The 3dδ level of CH⁶⁺ at R = 0.6 bohr

An electron in ℝ³ has H = −½Δ − 6/r_A − 1/r_B in atomic units, with A and B fixed 0.6 apart. In ξ = (r_A+r_B)/0.6 and η = (r_B−r_A)/0.6, 3dδ has axial angular momentum m = 2, no node in ξ and no node in η. We enclose the 3dδ eigenvalue E.

Bounds are rounded outwards (lower ones down, upper ones up). Gaps and percentages come from the printed numbers, unless stated otherwise.

At R = 0 the level is the 3d state of charge 7, at −49/18. At large R, 3dδ becomes A's n = 3 parabolic state with n₁ = 0, n₂ = 0, at −2. The united-atom series −49/18 + (28/135)R² estimates −2.648, without proof.

With E = −(50/9)p², 2r_Ar_B(H−E) splits into
X = −∂(ξ²−1)∂ + 4/(ξ²−1) + p²(ξ²−1) − 4.2ξ on ξ > 1 and Y = −∂(1−η²)∂ + 4/(1−η²) + p²(1−η²) − 3η on |η| < 1.
Let α be X's lowest eigenvalue, and β Y's lowest. Both grow with p, and they cancel at the p of 3dδ. So any p and λ with α ≥ λ ≥ −β prove E ≥ −(50/9)p², and the reverse inequalities prove the reverse.

For a lower bound take p = 0.695 and λ = −6.15, and put ν = 4.2/2p = 420/139 and x = 1.39(ξ−1). Expand in Laguerre functions, f = x e^(−x/2) Σ cₖLₖ⁽²⁾(x), whose squared norms go as the binomials C(k+2,2). X is the diagonal 2.78(k+3/2) − ν(ν−1) − 4.2, plus D†D with D = x d/dx + x/2 − 281/139, minus 2.78/(x+2.78). D†D is a sum of squares that link neighbouring k. The last term is −1 plus more squares, since f²x/(x+2.78) is the minimum of (f−d)² + xd²/2.78 over a second series d with coefficients dₖ. Dropping the squares that reach k ≥ 2 can only lower X + 6.15. It leaves a diagonal tail ≥ 4.57 and this form, exact in the proof and rounded here:
−0.9884c₀² + 5.375c₁² + (1.022c₀ + 3c₁)² + (c₀ − d₀)² + 3(c₁ − d₁)² + 1.079(d₀ − d₁)².
Gaussian elimination, here and below on the exact form, gives the pivots 2.08 (d₀), 0.574 (c₀), 3.05 (d₁), 1.00 (c₁). Each negative one counts an eigenvalue under λ, and with no negative pivot, α ≥ −6.15.

On series Σ (2l+1)uₗPₗ⁽²⁾(η) of associated Legendre functions, Y − 6.15 has the form Σ C(l+2,4)[(2l+1)(l²+l−9.15)uₗ² + 3(l+3)(uₗ−uₗ₊₁)² + 0.483025(l+3)(l+4)(uₗ−uₗ₊₂)²/(2l+3)]. Dropping the squares that reach l ≥ 6 leaves a tail ≥ 32.85 and this symmetric 4×4 band matrix:
l | diagonal | to l+1 | to l+2 | pivot
2 | 1.320 | −15 | −2.070 | 1.32
3 | 216.0 | −90 | −11.27 | 45.6
4 | 1872 | −315 | – | 1586
5 | 8354 | – | – | 8277
With no negative pivot, β ≥ 6.15 and E ≥ −(50/9)(0.695)² ≥ −2.684.

For an upper bound keep every square, but set the coefficients with k ≥ 2 or l ≥ 6 to zero, which can only raise α and β. At p = 0.69, λ = −6.2 and ν = 70/23, X + 6.2 gives
−1.079c₀² + 5.042c₁² + (1.043c₀ + 3c₁)² + 3(0.04348c₁)² + (c₀ − d₀)² + 3(c₁ − d₁)² + 1.087(d₀ − d₁)² + 4.348d₁²,
which is about −0.67 at (d₀, c₀, d₁, c₁) = (2, 5, 0, −1), so α < −6.2. Y − 6.2 gives Σ C(l+2,4)[(2l+1)(l²+l−9.2)uₗ² + 3(l+3)(uₗ−uₗ₊₁)² + 0.4761(l+3)(l+4)(uₗ−uₗ₊₂)²/(2l+3)], which is about −0.059 at (u₂, u₃, u₄, u₅) = (13, 1, 0, 0). So β < 6.2 and E < −2.645.

Keeping N Laguerre and L Legendre terms, and tuning p, gives these bounds on E. The spreads are the distances between the two bounds on α, and on β, at the true p.
N | L | α spread | β spread | lower | upper | gap/(−E) | time
0 | 0 | – | – | −4.45 | none | – | 5 ms
2 | 2 | 0.0002 | 0.5 | −2.84 | −2.65 | 7.1% | 6 ms
2 | 4 | 0.0002 | 0.0002 | −2.66007 | −2.65995 | 0.0045% | 6 ms
3 | 6 | 7×10⁻⁶ | 5×10⁻⁹ | −2.6599810 | −2.6599787 | 8.6×10⁻⁵% | 6 ms
4 | 6 | 7×10⁻⁷ | 5×10⁻⁹ | −2.65997968 | −2.65997946 | 8.3×10⁻⁶% | 6 ms
The first row, with no squares, solves 6p + 2.1/p − 4.41/p² = 2.2. With long cuts but one whole group of squares omitted, the bound is −3.77 without 3(1−η) (42% too low), −2.84 without the differences of the dₖ (6.8% too low), −2.82 without D†D (6.0% too low) and −2.80 without p²(1−η²) (5.3% too low). The estimate −2.648 was 0.45% too high.

Uncertified, the eigenfunctions of X and Y for 3dδ have ⟨ξ⟩ = 4.014, ⟨ξ²⟩ = 18.57, ⟨η⟩ = 0.142 and ⟨η²⟩ = 0.157. So ⟨1/r_A⟩ = (10/3)(4.014 + 0.142)/(18.57 − 0.157) = 0.752, ⟨1/r_B⟩ = (10/3)(4.014 − 0.142)/(18.57 − 0.157) = 0.701. Their unrounded values give ⟨−½Δ⟩ = 2.55 and, by the virial theorem, dE/dR = 0.18.

Changing the number of η nodes from 0, cuts that reach a gap of 0.01% before rounding give:
level | ξ, η nodes | p | N | L | E
3dδ | 0, 0 | 0.69 | 2 | 4 | [−2.6601, −2.6599]
4fδ | 0, 1 | 0.52 | 3 | 5 | [−1.5308, −1.5307]
5gδ | 0, 2 | 0.42 | 4 | 5 | [−0.98104, −0.98094]
6hδ | 0, 3 | 0.35 | 5 | 6 | [−0.68103, −0.68101]
7iδ | 0, 4 | 0.30 | 6 | 7 | [−0.50022, −0.50020]